Model of an ion on its third red and first blue sidebands with a Kerr term: fifth level of a sector

A doublet (σz = ±1, σ₊ = σ₋† = |↑⟩⟨↓|) couples to an untruncated oscillator a. In units of a's quantum,
H = a†a + 2.5σz + 0.2a†²a² + 0.2(a³σ₊ + a†³σ₋) + (a†σ₊ + aσ₋).
Enclose the fifth-lowest eigenvalue E among the states that H connects to |0,↑⟩ (no quanta).

Bounds are rounded outwards (lower ones down, upper ones up). Gaps and percentage errors come from the printed numbers.

aσ₋ annihilates |0,↑⟩, and a†³σ₋ and a†σ₊ alternately generate |0,↑⟩, |3,↓⟩, |4,↑⟩, |7,↓⟩, |8,↑⟩, …. In this chain d(n) = ⟨n|H|n⟩ and β(n) = ⟨n−1|H|n⟩², counting sites from 0.
|4j,↑⟩: d(2j) = 4j + 2.5 + 0.2(4j)(4j−1) = 3.2j² + 3.2j + 2.5, β(2j) = 4j.
|4j+3,↓⟩: d(2j+1) = (4j+3) − 2.5 + 0.2(4j+3)(4j+2) = 3.2j² + 8j + 1.7, β(2j+1) = 0.04(4j+3)(4j+2)(4j+1).
Thus d = 2.5, 1.7, 8.9, 12.9, 21.7, 30.5, 40.9, 54.5, … and β = 0, 0.24, 4, 8.4, 8, 39.6, 12, 109.2, ….

For any weight q > 0, a link can lower the energy by at most qψ(n)² + (β/q)ψ(n−1)², by a completed square. So H ≥ diag R, with R(n) = d(n) − q(n) − β(n+1)/q(n+1) and q(0) = 0. For the tail, q(2j) = 1.25(4j) and q(2j+1) = 0.08(4j+3)(4j+2) give
R(2j) = 3.2j² + 3.2j + 2.5 − 1.25(4j) − 0.5(4j+1) = 3.2j² − 3.8j + 2,
R(2j+1) = 3.2j² + 8j + 1.7 − 0.08(4j+3)(4j+2) − 0.8 = 1.92j² + 6.4j + 0.42.
Beyond site 8, R(n) ≥ R(9) = 56.74 ≥ x = 19.349, so there the pivots of H − x, eliminated inwards by p(n) = d(n) − x − β(n+1)/p(n+1), are at least q(n). From q(9) = 27.36, rounding down:
p(8): 47.151 − 232.56/27.36 → 38.651
p(7): 35.151 − 16/38.651 → 34.737
p(6): 21.551 − 109.2/34.737 → 18.407
p(5): 11.151 − 12/18.407 → 10.499
p(4): 2.351 − 39.6/10.499 → −1.421
p(3): −6.449 + 8/1.421 → −0.82
p(2): −10.449 + 8.4/0.82 → −0.206
p(1): −17.649 + 4/0.206 → 1.768
p(0): −16.849 − 0.24/1.768 → −16.985
With four negative pivots, Sylvester's law of inertia allows at most four levels below x, so E ≥ 19.349.

Cutting the chain after site 8 can only raise each level (Ritz). At x = 19.351, rounding up:
p(8): 47.149 → 47.149
p(7): 35.149 − 16/47.149 → 34.81
p(6): 21.549 − 109.2/34.81 → 18.412
p(5): 11.149 − 12/18.412 → 10.498
p(4): 2.349 − 39.6/10.498 → −1.423
p(3): −6.451 + 8/1.423 → −0.829
p(2): −10.451 + 8.4/0.829 → −0.318
p(1): −17.651 + 4/0.318 → −5.072
p(0): −16.851 + 0.24/5.072 → −16.803
Five are negative, so E < 19.351.

Likewise, with more digits and enough sites to converge, for levels 1 to 6:
level | uncoupled | lower | upper
1 | 1.7 | 0.9848 | 0.9849
2 | 2.5 | 2.6425 | 2.6426
3 | 8.9 | 7.7155 | 7.7156
4 | 12.9 | 13.4959 | 13.4960
5 | 21.7 | 19.3495 | 19.3496
6 | 30.5 | 31.7654 | 31.7655
Levels 1 and 2 stay at least 1.65 apart.

Levels 4 to 6 have the mean spacing D ≈ 9.13. Each row is a separate certificate, whose pivots keep more digits than the worked ones.
last site kept | lower (pivots) | upper (chain cut there) | gap/D | time
4 | 18.79 | 22.59 | 0.42 | 4 ms
5 | 19.31 | 19.49 | 0.020 | 5 ms
6 | 19.317 | 19.371 | 0.0059 | 6 ms
7 | 19.34927 | 19.34983 | 6.1e-5 | 5 ms
9 | 19.34957648 | 19.34957675 | 3.0e-8 | 5 ms
10 | 19.349576653 | 19.349576666 | 1.4e-9 | 5 ms

The uncertified eigenvector's largest weights are 61% on |8,↑⟩, 22% on |11,↓⟩ and 15% on |7,↓⟩, with ⟨a†a⟩ ≈ 8.49 and ⟨σz⟩ ≈ 0.255. Second-order perturbation theory about site 4 gives 21.7 + 8/8.8 − 39.6/8.8 ≈ 18.109, which is too low by 14% of D.